Temple and Lehmann bounds for a harmonic trap with a Gaussian dimple in two dimensions, |m| = 1

In the continuum in two dimensions, H = −½∇² + V(r) (ħ = 1, unit mass), with V(r) = r²/2 − 5e^(−0.5r²). Bound the lowest level E with |m| = 1, using N-term polynomials in r times r^(3/2) e^(−2r) or in r² times r^(3/2) e^(−0.9r²) as reduced radial functions. Errors are relative to the kinetic energy.

Bounds are rounded outwards (lower ones down, upper ones up), and Temple's parameter ρ is rounded down. Errors and the gap come from the printed numbers; errors marked "under" are worst cases, rounded up.

Temple's bound, E ≥ ⟨H⟩ − σ²/(ρ − ⟨H⟩) with σ² = ⟨H²⟩ − ⟨H⟩², follows from (H − E)(H − ρ) ≥ 0. It needs a ρ above ⟨H⟩ and no higher than the rest of this sector's spectrum. Interval arithmetic shows V + 0.375/r² ≥ 5.629 + 0.094949505/sinh²(0.51r) − 10.5015375 sech²(0.51r). That Pöschl–Teller potential, a constant plus ½[α²s(s − 1)/sinh²(αr) − α²b(b + 1) sech²(αr)] with α = 0.51, s = 1.49 and b = 8.5, adds ½[−α²(b − s − 2n)²] to that constant for n nodes. It therefore has its second level at 5.629 + ½[−(0.51·5.01)²] ≈ 2.365, so take ρ = 2.3. For reference, node counting gives −0.71789503 < E < −0.71789501, with a kinetic energy near 1.84. The tables give the N-term Ritz upper bound, that state's variance and Temple bound, and Lehmann's lower bound. Brackets give errors from the middle of the node count's interval.

For u = r^(3/2) e^(−2r), Hu/u = 3/r − 2 + 0.5r² − 5e^(−0.5r²). ⟨1/r⟩ = 4/3 ≈ 1.3333333, ⟨r²⟩ = 5/4 = 1.25 and ⟨e^(−0.5r²)⟩ ≈ 0.61520634, so ⟨H⟩ ≈ −0.451032. The square is 9/r² − 12/r + 4 + 3r − 2r² + 0.25r⁴ − 30e^(−0.5r²)/r + 20e^(−0.5r²) − 5r²e^(−0.5r²) + 25e^(−r²), so ⟨H²⟩ ≈ 24.0000 − 16.0000 + 4.0000 + 3.0000 − 2.5000 + 0.8203 − 29.5559 + 12.3041 − 2.4089 + 10.9613 ≈ 4.621 and σ² ≈ 4.418. Temple subtracts 4.418/2.751 ≈ 1.606.
With u normalized and ru added, the matrices of 1, H and H² are S ≈ [[1, 1], [1, 1.25]], H ≈ [[−0.451032, −0.536299], [−0.536299, 0.231696]] and G ≈ [[4.62096, −0.20198], [−0.20198, 3.72734]]. From the unrounded entries, Ritz's equation is λ² − 2.96202λ − 1.56848 ≈ 0. Lehmann's bound, the best Temple bound in the span, is the root below ρ of det(G − ρH − λ(H − ρS)), here λ² − 23.1546λ − 22.0131 ≈ 0.
N | Ritz | its σ² | its Temple bound | Lehmann
1 | −0.45 (15%) | 4.42 | −2.06 (73%) | −2.06 (73%)
2 | −0.458 (14%) | 3.62 | −1.78 (58%) | −0.92 (11%)
3 | −0.664 (2.9%) | 0.439 | −0.813 (5.2%) | −0.752 (1.9%)
4 | −0.7087 (0.50%) | 0.414 | −0.85 (7.2%) | −0.752 (1.9%)
6 | −0.71406 (0.21%) | 0.1145 | −0.753 (1.9%) | −0.7229 (0.27%)
8 | −0.717727 (0.0091%) | 0.01744 | −0.7236 (0.31%) | −0.7196 (0.093%)
At N = 8 (1.8 s), the Ritz state's innermost 1% of probability carries 83% of σ², and its outermost 1% carries 4%.

For u = r^(3/2) e^(−0.9r²), Hu/u = 3.6 − 1.12r² − 5e^(−0.5r²). ⟨r²⟩ = 10/9 ≈ 1.111111 and ⟨e^(−0.5r²)⟩ = 324/529 ≈ 0.6124764, so ⟨H⟩ ≈ −0.706826. The square is 12.96 − 8.064r² + 1.2544r⁴ − 36e^(−0.5r²) + 11.2r²e^(−0.5r²) + 25e^(−r²), so ⟨H²⟩ ≈ 12.96000 − 8.96000 + 2.32296 − 22.04915 + 5.96499 + 10.33163 ≈ 0.57043 and σ² ≈ 0.07083. Temple subtracts 0.07083/3.007 ≈ 0.02356.
Adding r²u gives S ≈ [[1, 1.11111], [1.11111, 1.85185]], H ≈ [[−0.706826, −0.737015], [−0.737015, 0.806434]] and G ≈ [[0.570434, 0.789841], [0.789841, 5.28608]]. From the unrounded entries, Ritz's equation is λ² − 1.83920λ − 1.80338 ≈ 0. Lehmann's is λ² − 3.34704λ − 2.96409 ≈ 0.
N | Ritz | its σ² | its Temple bound | Lehmann
1 | −0.7068 (0.60%) | 0.0708 | −0.731 (0.71%) | −0.731 (0.71%)
2 | −0.7079 (0.54%) | 0.0639 | −0.730 (0.66%) | −0.7275 (0.52%)
3 | −0.717729 (0.0090%) | 0.00209 | −0.71843 (0.029%) | −0.71833 (0.024%)
4 | −0.717800 (0.0052%) | 0.00117 | −0.71819 (0.016%) | −0.71816 (0.014%)
6 | −0.71789368 (0.000073%) | 0.0000249 | −0.7179020 (0.00038%) | −0.7179015 (0.00035%)
8 | −0.717894991 (under 3×10⁻⁶%) | 6.99×10⁻⁷ | −0.71789523 (0.000011%) | −0.71789522 (0.000011%)
At N = 8 (70 ms), the Ritz state's innermost 1% of probability carries 10% of σ², and its outermost 1% carries 35%. The node count's ρ = 2.41 would take Lehmann's bound to −0.71789521 (0.000010%).

With ρ = 2.3, the tables give at best −0.71789522 ≤ E ≤ −0.717894991, a gap of 0.000012%.